Ground-state bootstrap of a chain of quartic oscillators

On the whole of ℝ³, with ħ = 1, H = 0.5p_x² + 0.5p_y² + 0.125p_z² + V and
  V = 0.1(x⁴ + y⁴ + z⁴) − 0.5(xy + yz) + 0.25x.
Bound the ground energy E₀ on both sides.

Bounds, including derived ones, are rounded outwards (lower ones down, upper ones up). Widths and growth factors come from the printed numbers.

Expanded, V = 0.1x⁴ + 0.1y⁴ + 0.1z⁴ − 0.5xy − 0.5yz + 0.25x. The partial derivatives of V are
  V_x = 0.4x³ − 0.5y + 0.25
  V_y = 0.4y³ − 0.5x − 0.5z
  V_z = 0.4z³ − 0.5y
Stationarity, ⟨[H, O]⟩ = 0, gives
  O = xp_x: ⟨p_x²⟩ = 0.4⟨x⁴⟩ − 0.5⟨xy⟩ + 0.25⟨x⟩
  O = yp_y: ⟨p_y²⟩ = 0.4⟨y⁴⟩ − 0.5⟨xy⟩ − 0.5⟨yz⟩
  O = zp_z: ⟨p_z²⟩ = 1.6⟨z⁴⟩ − 2⟨yz⟩
  O = p_x: 0.4⟨x³⟩ − 0.5⟨y⟩ + 0.25 = 0
  O = p_y: 0.4⟨y³⟩ − 0.5⟨x⟩ − 0.5⟨z⟩ = 0
So E₀ = ⟨ε⟩, with ε = 0.3x⁴ + 0.3y⁴ + 0.3z⁴ − xy − yz + 0.375x.

Every state has ⟨O†O⟩ ≥ 0, and the ground state also has ⟨O†[H, O]⟩ ≥ 0, as O cannot lower its energy. For O = ∂_x + W, with a polynomial W, these are ⟨P⟩ ≥ 0 and ⟨N⟩ ≥ 0, where
  P = xV_x + W² − W_x, N = ½V_xx − 2WV_x + 0.5W_x² + 0.5W_y² + 0.125W_z², and likewise in the other variables, with their own ⟨p²⟩ from above as the first term of P.

From below:
  O = ∂_x + 0.4 + 0.6x − 0.3y − 0.2z − 0.2x²: P₁ = 0.44x⁴ − 0.24x³ + 0.12x²y + 0.08x²z + 0.2x² − 0.86xy − 0.24xz + 0.09y² + 0.12yz + 0.04z² + 1.13x − 0.24y − 0.16z − 0.44
  O = ∂_y + 0.3 − 0.4x + 0.8y − 0.5z − 0.1x² − 0.1y²: P₂ = 0.01x⁴ + 0.02x²y² + 0.41y⁴ + 0.08x³ − 0.16x²y + 0.1x²z + 0.08xy² − 0.16y³ + 0.1y²z + 0.1x² − 1.14xy + 0.4xz + 0.58y² − 1.3yz + 0.25z² − 0.24x + 0.68y − 0.3z − 0.71
  O = ∂_z + 0.9 − 0.3x − 0.5y + z − 0.4x² − 0.1y² − 0.1z²: P₃ = 0.16x⁴ + 0.08x²y² + 0.08x²z² + 0.01y⁴ + 0.02y²z² + 1.61z⁴ + 0.24x³ + 0.4x²y − 0.8x²z + 0.06xy² + 0.06xz² + 0.1y³ − 0.2y²z + 0.1yz² − 0.2z³ − 0.63x² + 0.3xy − 0.6xz + 0.07y² − 3yz + 0.82z² − 0.54x − 0.9y + 2z − 0.19
  ε − 0.5P₁ − 0.5P₂ − 0.125P₃ = 0.055x⁴ − 0.02x²y² − 0.01x²z² + 0.09375y⁴ − 0.0025y²z² + 0.09875z⁴ + 0.05x³ − 0.03x²y + 0.01x²z − 0.0475xy² − 0.0075xz² + 0.0675y³ − 0.025y²z − 0.0125yz² + 0.025z³ − 0.07125x² − 0.0375xy − 0.005xz − 0.34375y² − 0.035yz − 0.2475z² − 0.0025x − 0.1075y − 0.02z + 0.59875
This equals −0.2 + vᵀGv, where the positive pivots of G's Gaussian elimination show that it is a sum of squares:
  v = (z², y², x², z, y, x, 1), G = [0.09875, −0.00125, −0.005, 0.0125, −0.00625, −0.00375, −0.14; −0.00125, 0.09375, −0.01, −0.0125, 0.03375, −0.02375, −0.19; −0.005, −0.01, 0.055, 0.005, −0.015, 0.025, −0.059; 0.0125, −0.0125, 0.005, 0.0325, −0.0175, −0.0025, −0.01; −0.00625, 0.03375, −0.015, −0.0175, 0.03625, −0.01875, −0.05375; −0.00375, −0.02375, 0.025, −0.0025, −0.01875, 0.04675, −0.00125; −0.14, −0.19, −0.059, −0.01, −0.05375, −0.00125, 0.79875], pivots ≈ 0.099, 0.094, 0.054, 0.029, 0.017, 0.026, 0.012
Hence E₀ ≥ −0.2.

From above:
  O = ∂_x + 1.2x − 0.1y: N₄ = −0.96x⁴ + 0.08x³y + 0.6x² + 1.2xy − 0.1y² − 0.6x + 0.05y + 0.725
  O = ∂_y − 0.1x + 1.4y − 0.3z: N₅ = 0.08xy³ − 1.12y⁴ + 0.24y³z − 0.1x² + 1.4xy − 0.4xz + 0.6y² + 1.4yz − 0.3z² + 0.99625
  O = ∂_z − 0.3y + 2.3z: N₆ = 0.24yz³ − 1.84z⁴ − 0.3y² + 2.3yz + 0.6z² + 0.70625
  −ε − 0.42N₄ − 0.33N₅ − 0.22N₆ + 0.17V_x + 0.09V_y − 0.12V_z = 0.1032x⁴ − 0.0336x³y − 0.0264xy³ + 0.0696y⁴ − 0.0792y³z − 0.0528yz³ + 0.1048z⁴ + 0.068x³ + 0.036y³ − 0.048z³ − 0.219x² + 0.034xy + 0.132xz − 0.09y² + 0.032yz − 0.033z² − 0.168x − 0.046y − 0.045z − 0.7461375
This is −1.08 plus a sum of squares, whose exact Gram matrix has size 10.
Hence E₀ ≤ 1.08.

Give weight 1 to x, y and z and weight 2 to each momentum. Both conditions, for all O up to a total weight, and stationarity, for products of two such O, form a semidefinite program in the moments. Its least and greatest ⟨H⟩ bound E₀, and its duals are checked exactly. The width between the bounds is relative to the zero-point energy, E₀ − min V ≈ 1.65.

constraints | free moments | lower | upper | width | seconds
⟨V⟩ with position moments only | 34 | −1.2059 | none | — | 0.02
weight 2, without ⟨O†[H, O]⟩ ≥ 0 | 28 | −0.04 | none | — | 0.03
weight 2 (13 operators) | 46 | −0.04 | 0.90 | 0.57 | 0.06
weight 3 (32 operators) | 134 | 0.431 | 0.60 | 0.10 | 1
weight 4 (71 operators) | 263 | 0.44205 | 0.4495 | 0.0045 | 23

Trial states give E₀ ≤ 0.490 (Hartree product) and E₀ ≤ 0.44231 (24 oscillator states a variable). The bootstrap's upper bound passes the first at weight 4.

With constraints left out at weight 3, each bound's distance from the opposite end of the best interval, [0.44205, 0.44231], grows by the factor in brackets:

restriction | lower | upper
momenta appear in no product | 0.417 (×2.2) | 0.84 (×2.5)
no O above weight 2 mixes variables | 0.415 (×2.4) | 0.68 (×1.5)
no O above weight 2 mixes three variables | 0.430 (×1.1) | 0.60 (×1.0)
⟨O†O⟩ only without momenta | −0.39 (×74) | 0.84 (×2.5)
no O of weight 3 acts on x | 0.34 (×9.0) | 0.74 (×1.9)

The same constraints bound other means. The further columns are uncertified.

mean of | certified at weight 3 | a loose optimum at weight 2, without ⟨O†[H, O]⟩ ≥ 0 | Hartree product state
x | [−0.88, −0.26] | −0.14 | −0.92
y | [−0.95, 0.01] | −0.029 | −1.02
z | [−0.82, 0.11] | −0.0086 | −0.87
x² | [0.89, 1.30] | 1.60 | 1.28
y² | [1.04, 1.50] | 2.10 | 1.45
z² | [0.70, 1.05] | 1.42 | 1.01
xy | [0.49, 1.01] | 1.34 | 0.93
yz | [0.53, 0.97] | 1.37 | 0.89
xz | [0.31, 0.81] | 1.01 | 0.80

The covariance of x and y is in [−0.4, 1.1], which leaves its sign open. The variance of x is at least 0.115, so the dipole sum rule makes its polarizability at least 4 × 0.115² ≥ 0.052. The harmonic approximation min V + ½Σω, with min V ≈ −1.206 and ω ≈ 0.65, 1.37, 1.72, gives 0.664, which is provably too high.